One qubit and two modes with anisotropic and transverse coupling

With Pauli matrices X, Y, Z and untruncated oscillators a and b, in units of a's quantum,
H = 0.25Z + a†a + 1.5b†b + [(X + 0.5iY)a† + h.c.] + 0.6X(b + b†).
Bound the ground energy E from below, by sums of squares and by constraints on the ground state's moments.

Bounds are rounded outwards (lower ones down, upper ones up). Gaps and percentages come from the printed numbers, unless stated otherwise.

H is real and commutes with Z(−1)^(a†a + b†b). A Ritz state with up to 12 quanta gives E ≤ −1.4614423, which is S ≈ 1.21 below the uncoupled level at −0.250. Dropping the squares A†A with A = X + 0.5iY + a and 1.5A†A with A = 0.4X + b leaves −1.49 + 1.25Z, so E ≥ −2.7400, a gap of 1.1 S.

Any other squares A†A may be dropped too, if what remains acts on the qubit alone. Letting A combine a, a†, b, b† and qubit operators of the same symmetry gives −1.8438, closing 70% of that gap. Further terms in A, the best pair first:
Za and Za†: −1.5338, 94% closed (in their place, the pair with Zb would reach about −1.7610).
Zb and Zb†: −1.5242, 95% closed.

Pruned and rounded, such a certificate is H = R + Σ Qᵢⱼvᵢ†vⱼ, with Q positive semidefinite and given by its lower triangle:
v = (X, iY, a, a†, b, Za, Za†),
Q = [0.82; −0.23, 0.58; 0.33, 0.08, 0.39; 0.17, −0.17, 0, 0.11; 0.6, 0, 0, 0, 1.5; 0.08, 0.33, 0.1, 0, 0, 0.39; −0.17, 0.17, 0, −0.1, 0, 0, 0.11].
Expanding reproduces H's terms with oscillators, here up to adjoints:
Xa: 0.33 + 0.17 + 0.33 + 0.17 = 1
iYa: −0.08 − 0.17 − 0.08 − 0.17 = −0.5
Xb: 0.6
a†a: 0.39 + 0.11 + 0.39 + 0.11 = 1
b†b: 1.5
Za†a: 2·0.1 − 2·0.1 = 0
What remains is R = −1.62 − 0.01Z, whose lowest eigenvalue gives E ≥ −1.63. This short version closes 87% of the first gap.

Allowing every A that is linear in the oscillators is the same as minimizing ⟨H⟩ over moments of degree 2 with all ⟨A†A⟩ ≥ 0, and gives −1.5242. An eigenstate also has ⟨[H, O]⟩ = 0, which that optimum violates. Of the most violated cases, these four gain most, with shares from unrounded bounds:
[H, Xa] = −1 + 0.5Z − Xa + 0.5iYa − Za² + Za†a has the mean 0.25. Imposed alone, it closes 34% of what is left.
[H, Xb] = −0.6 − 1.5Xb + 0.5iYb − Zab + Za†b has the mean 0.099. Imposed alone, it closes 6.0% of what is left.
[H, iYa] = 0.5 − Z + 0.5Xa − iYa − 2(Za² + Za†a) − 1.2(Zab + Zb†a) has the mean 0.25. Imposed alone, it closes 3.9% of what is left.
[H, iYb] = −0.6Z + 0.5Xb − 1.5iYb − 2(Zab + Za†b) − 1.2(Zb² + Zb†b) has the mean 0.11. Imposed alone, it closes 1.8% of what is left.
A ground state has ⟨O†[H, O]⟩ ≥ 0 as well, since O cannot lower its energy. The cases that limit the fourth moments are
O = a²: ⟨2Xa†²a + iYa†²a + 2a†²a²⟩ ≤ 0.
O = ab: ⟨0.6Xa†b†a + Xa†b†b + 0.5iYa†b†b + 2.5a†b†ab⟩ ≤ 0.
O = b²: ⟨1.2Xb†²b + 3b†²b²⟩ ≤ 0.

In the table O runs over the products whose commutator fits the degree, and ⟨Oᵢ†[H, Oⱼ]⟩ is a positive matrix.
constraints | moments | lower bound | gap/S | time
degree 2: squares | 17 | −1.5242 | 0.052 | 10 ms
and [H, O] | 17 | −1.4907 | 0.024 | 10 ms
and O†[H, O] | 17 | −1.4907 | 0.024 | 20 ms
degree 4: squares alone | 75 | −1.5242 | 0.052 | 50 ms
and O†[H, O] for O = a², ab, b² | 75 | −1.4679 | 0.0053 | 40 ms
and [H, O] | 75 | −1.4631 | 0.0014 | 50 ms
and O†[H, O] | 75 | −1.4614436 | 1.1e-6 | 90 ms
Squares of degree 4 alone gain nothing, as their quartic terms cannot cancel. The solver's residuals are bounded with the ground state's ‖aᵏψ‖ ≤ 1.5ᵏ and ‖bᵏψ‖ ≤ 0.4ᵏ, which follow from taking those powers for O. Maximizing ⟨H⟩ under the last row's constraints gives E ≤ −1.4588 with no trial state.

With ⟨H⟩ held below the Ritz bound, the sixth row encloses these moments of the equal mixture of ground states:
moment | first row's optimum (uncertified) | proved
⟨Z⟩ | −0.293 | [−0.312, −0.304]
⟨Xa⟩ | −0.872 | [−0.770, −0.762]
⟨iYa⟩ | 0.240 | [0.232, 0.238]
⟨Xb⟩ | −0.344 | [−0.312, −0.308]
⟨a²⟩ | 0.752 | [0.644, 0.654]
⟨a†a⟩ | 0.765 | [0.597, 0.607]
⟨b†b⟩ | 0.121 | [0.100, 0.103]